An infinite trigonal-prismatic (1H) layer of SrI₂, with a cell of 8.9 bohr and model ions

The sheet has two axes of 8.9 bohr at 120°, and each cell holds Sr at (0, 0, 0) and I at (1/3, 2/3, 3.8), (1/3, 2/3, −3.8), given as two fractions of those axes and a height z in bohr. The atoms are clamped model ions, with Z = 2, r_c = 1.95 for Sr, and Z = 7, r_c = 1 for I. They repel as point charges, and attract an electron by −Z[erf(2r/r_c + 2) + erf(2r/r_c − 2)]/2r. Electrons, N = 16 per cell, move in all of three-dimensional space with kinetic energy p²/2 and repulsion 1/r (atomic units). Bound the ground-state energy per cell, e, in the limit of large periodic supercells.

Bounds are rounded outwards (lower ones down, upper ones up). Gaps and percentages come from the printed numbers.

From below. Replace the repulsion by erf(r/s)/r with s = 1.7, which is smaller and has a positive Fourier transform. Its energy then lies above its tangent at any reference charge (Onsager). Neutralize each ion by Gaussian clouds ∝ exp(−r²/w²), with the charges Sr 2 (w = 4.3); I 7 (w = 1.9). The electrons become independent, and a cloud of charge q adds q erf(r/√(w² + s²))/r to its ion's potential, which makes it short-ranged:

r | 0.5 | 1 | 2 | 3 | 5
Sr | 0.42 | 0.31 | −0.070 | −0.20 | −0.050
I | 2.0 | −0.55 | −0.93 | −0.22 | −0.0078

The constants per cell are −N/(s√π) = −5.310 for the electrons' self-energy, −17.746 for the clouds', and 1.013 from the leftover repulsions Σqq′ erfc(d/√(w² + w′² + s²))/d between sites at distance d. They come from these pairs, at unrounded d:

pair | d | number per cell | energy
Sr–I | 6.391 | 6 | 0.928
I–I | 7.600 | 1 | 0.005
Sr–Sr | 8.900 | 3 | 0.062
I–I | 8.900 | 6 | 0.002
Sr–I | 10.96 | 6 | 0.015
others | – | – | 0.001

Neumann walls can only lower the levels, so cut space at a centred slab of thickness 18. Outside it the potential exceeds −0.0069, so nothing there lies below the Fermi level, −0.232. Each screened ion's potential is negative from the walls on, so adding its mirror images lowers the potential inside and makes it periodic. Those bands are certified with 2362 cosine and plane waves, where a Schur complement for the others costs 0.013, and on 81 k-points, where concavity in k costs 0.022. With both allowances they sum to at least −5.446, and the occupied ones, with all but the farthest waves' part of that complement, are:

band | parity | near k = 0 | sampled range | electrons | energy
1 | even in z | −0.599 | −0.599 to −0.594 | 2 | −1.191
2 | odd in z | −0.591 | −0.591 to −0.587 | 2 | −1.176
3 | even in z | −0.280 | −0.280 to −0.270 | 2 | −0.551
4 | even in z | −0.243 | −0.271 to −0.243 | 2 | −0.531
5 | even in z | −0.243 | −0.268 to −0.243 | 2 | −0.503
6 | odd in z | −0.238 | −0.266 to −0.238 | 2 | −0.515
7 | odd in z | −0.236 | −0.257 to −0.236 | 2 | −0.487
8 | odd in z | −0.236 | −0.237 to −0.232 | 2 | −0.468
The energies total −5.422. Concavity, the farthest waves and rounding take off another 0.024.

From above. Take Bloch orbitals that vanish on the walls (2241 waves, periodic parts frozen around each of 25 k-points). Confining the electric field to the slab can only raise its energy (Thomson), which bounds the electrostatics by an Ewald sum over mirror images, whose cores only repel. The freezing damps exchange at separation r by no more than a factor 1 − (r/21)², and what lies beyond is negative and dropped.

trial state | kinetic | ions and Hartree ≤ | exchange ≤ | e ≤ | time
unpolarized | 6.737 | −25.610 | −4.455 | −23.32 | 39 s

The lower bound depends on the clouds as follows, each with its own s. The sums list the three constants in the order above, and gaps are relative to the trial state's exchange energy.

clouds | s | constants + bands | e ≥ | gap to −23.32, over 4.455 | time
points (w = 0) | 2.6 | −3.472 − 22.134 + 0.007 − 4.873 | −30.48 | 161% | 10 s
Sr 2 (w = 4.3); I 7 (w = 1.9) | 1.7 | −5.310 − 17.746 + 1.013 − 5.446 | −27.49 | 94% | 12 s

At fixed clouds, s trades two losses, measured here in the best trial state: the dropped repulsion erfc(r/s)/r, mirror images included, and the energy of the density's fluctuations about its mean.

s | dropped repulsion | fluctuations | constants + bands | e ≥
0.77 | 0.409 | 7.63 | −11.723 − 20.149 + 0.824 − 1.163 | −32.22
1.2 | 0.983 | 3.80 | −7.523 − 19.153 + 0.892 − 2.562 | −28.35
1.7 | 1.92 | 2.04 | −5.310 − 17.746 + 1.013 − 5.446 | −27.49
2.1 | 2.82 | 1.35 | −4.299 − 16.564 + 1.149 − 8.238 | −27.96
2.5 | 3.80 | 0.945 | −3.611 − 15.408 + 1.325 − 11.165 | −28.86

The walls can also be moved in. The spreads are the electrons' uncertified rms z.

slab | potential outside ≥ | e ≥ (Neumann) | spread | e ≤ (Dirichlet) | spread
14 | −0.18 | −27.73 | 4.00 | −23.06 | 3.80
16 | −0.038 | −27.52 | 3.92 | −23.28 | 3.88
18 | −0.0069 | −27.49 | 3.89 | −23.32 | 3.91

So −27.49 ≤ e ≤ −23.32, a gap of 0.261 per electron. Per cell it is 94% of the trial exchange energy and 18% of the upper bound's size. Narrowing the slab to 14 costs 0.24 below and 0.26 above. At s = 1.7 the two losses make up 46.0% and 48.9% of the gap, and the band sum's allowances 0.8%, which leaves 4.3% for the rest.